Temple's bound with a proved gap for a 16-site piece of the square lattice in the Hubbard model

The sites, with one orbital each, lie on a square grid:

             1
 2   3       4
 5   6   7   8   9
    10  11  12  13
    14  15  16

The 21 nearest-neighbour bonds are 2–3, 5–6–7–8–9, 10–11–12–13, 14–15–16, 1–4, 2–5, 3–6, 4–8, 6–10, 7–11, 8–12, 9–13, 10–14, 11–15 and 12–16. The Hamiltonian is H = −t Σ hᵢⱼ + Σ εᵢnᵢ + U Σ nᵢ↑nᵢ↓, where hᵢⱼ = Σσ (c†ᵢσ cⱼσ + h.c.) hops along a bond. Here t = 1 and U = 6, so energies are in units of t. The site energy εᵢ is 1 on site 12, and 0 elsewhere.

With five electrons and total spin 3/2, this finite lattice model has 24,752 multiplets, with energies E₀ ≤ E₁ ≤ …. We bound E₀ from both sides, using only products of the Hamiltonian with vectors.

Bounds are rounded outwards: lower ones (including Temple's ρ) down, and upper ones (the mean energies) up. Differences and percentages come from the printed numbers.

Temple's inequality says that a state with mean energy m and variance σ² gives E₀ ≥ m − σ²/(ρ − m), provided that m < ρ ≤ E₁. It follows from ⟨(H − E₀)(H − ρ)⟩ ≥ 0. A Ritz value for E₁ is an upper bound, so it can't serve as ρ. But the repulsion is positive, so no level Eⱼ falls as U grows, and at U = 0 all are known. The one-electron levels are −2.937, −2.139, −1.906, −1.177, −1, −0.710, −0.140, 0 (twice), 0.369, 0.782, 1, 1.369, 1.906, 2.332 and 3.250. Listing their occupations from the lowest up, the free quartets begin:

level | occupations | energy
E₀ | 2111 | −11.096
E₁ | 21101 | −10.919
E₂ | 211001 | −10.629
E₃ | 1211 | −10.298
E₄ | 21011 | −10.190
E₅ | 12101 | −10.121

The free E₁ gives ρ = −10.920, but at U = 6 the best trial state has m = −10.3016527, which is above it. So start from E₄ ≥ −10.191 and raise U in steps, with the start and the steps planned from the numerical low spectrum up to the final U. Eⱼ ≥ x means that at most j levels lie below x, so finding i of them in a window under x leaves at most j − i below the window, there and at all larger U. Residuals verify each value to 10⁻⁴ (0.5 s in all, without the planning).

U | known | eigenvalues found below that | conclusion
0.4 | E₄ ≥ −10.191 | −10.1958 | E₃ ≥ −10.196
1.85 | E₃ ≥ −10.196 | −10.2021 | E₂ ≥ −10.203
4.3 | E₂ ≥ −10.203 | −10.2108 | E₁ ≥ −10.211

So ρ = −10.211 is valid at U = 6, whereas such a chain from E₂ or E₃ is estimated to end near −10.64 or −10.32. The trial states are Lanczos vectors grown from the free ground quartet, which has Σ⟨nᵢ↑nᵢ↓⟩ = 0.0002 + 0.0029 + 2×0.0052 + 0.0040 + 0.0400 + 0.0313 + 0.0365 + 0.0060 + 0.0279 + 0.0485 + 0.0152 + 0.0062 + 2×0.0076 + 0.0234 = 0.2677, and so m ≈ −11.096 + 6×0.2677. The tridiagonal matrix begins with −9.49, 0.03, −2.75, −1.35, −1.75 on its diagonal and 2.66, 2.67, 3.79, 4.39 beside it. Lehmann's bound is Temple's for the vector of the same Krylov space that makes it highest. Widths are shares of the 0.812 that m gains in all.

Lanczos steps | m ≥ E₀ | σ² | ρ − m | Temple | width | Lehmann | width
0 | −9.490 | 7.06 | −0.721 | no bound | – | no bound | –
1 | −10.180 | 0.452 | −0.031 | no bound | – | no bound | –
2 | −10.2465 | 0.136 | 0.0355 | −14.1 | 475% | −13.5 | 401%
3 | −10.266 | 0.0551 | 0.055 | −11.27 | 124% | −10.95 | 84%
4 | −10.275 | 0.0308 | 0.064 | −10.76 | 60% | −10.55 | 34%
6 | −10.284 | 0.0182 | 0.073 | −10.54 | 32% | −10.369 | 10%
8 | −10.291 | 0.0190 | 0.080 | −10.53 | 29% | −10.337 | 5.7%
10 | −10.2966 | 0.0120 | 0.0856 | −10.44 | 18% | −10.323 | 3.3%
12 | −10.299 | 0.00637 | 0.088 | −10.372 | 9.0% | −10.314 | 1.8%
15 | −10.3013 | 0.00162 | 0.0903 | −10.320 | 2.3% | −10.3064 | 0.63%
20 | −10.301638 | 0.000053 | 0.090638 | −10.30223 | 0.073% | −10.30190 | 0.032%
25 | −10.3016527 | 0.00000303 | 0.0906527 | −10.301687 | 0.0042% | −10.301668 | 0.0019%

Taking E₀ ≈ −10.3016527, after 10 steps the upper bound is off by 0.0051 and Temple's by 0.14. The inequality allows the admixed states to sit at ρ, 0.0907 above E₀, while their typical excitation energy σ²/(m − E₀) is 0.0120/0.0051 ≈ 2.4. The numerical E₁ ≈ −10.077 in place of ρ would narrow Temple's last bracket by a factor of 2.48. Temple's last bound is −10.301687, and Lehmann's best gives −10.301668 ≤ E₀ ≤ −10.3016527. This quartet is nondegenerate, with the next at least 0.0906527 higher.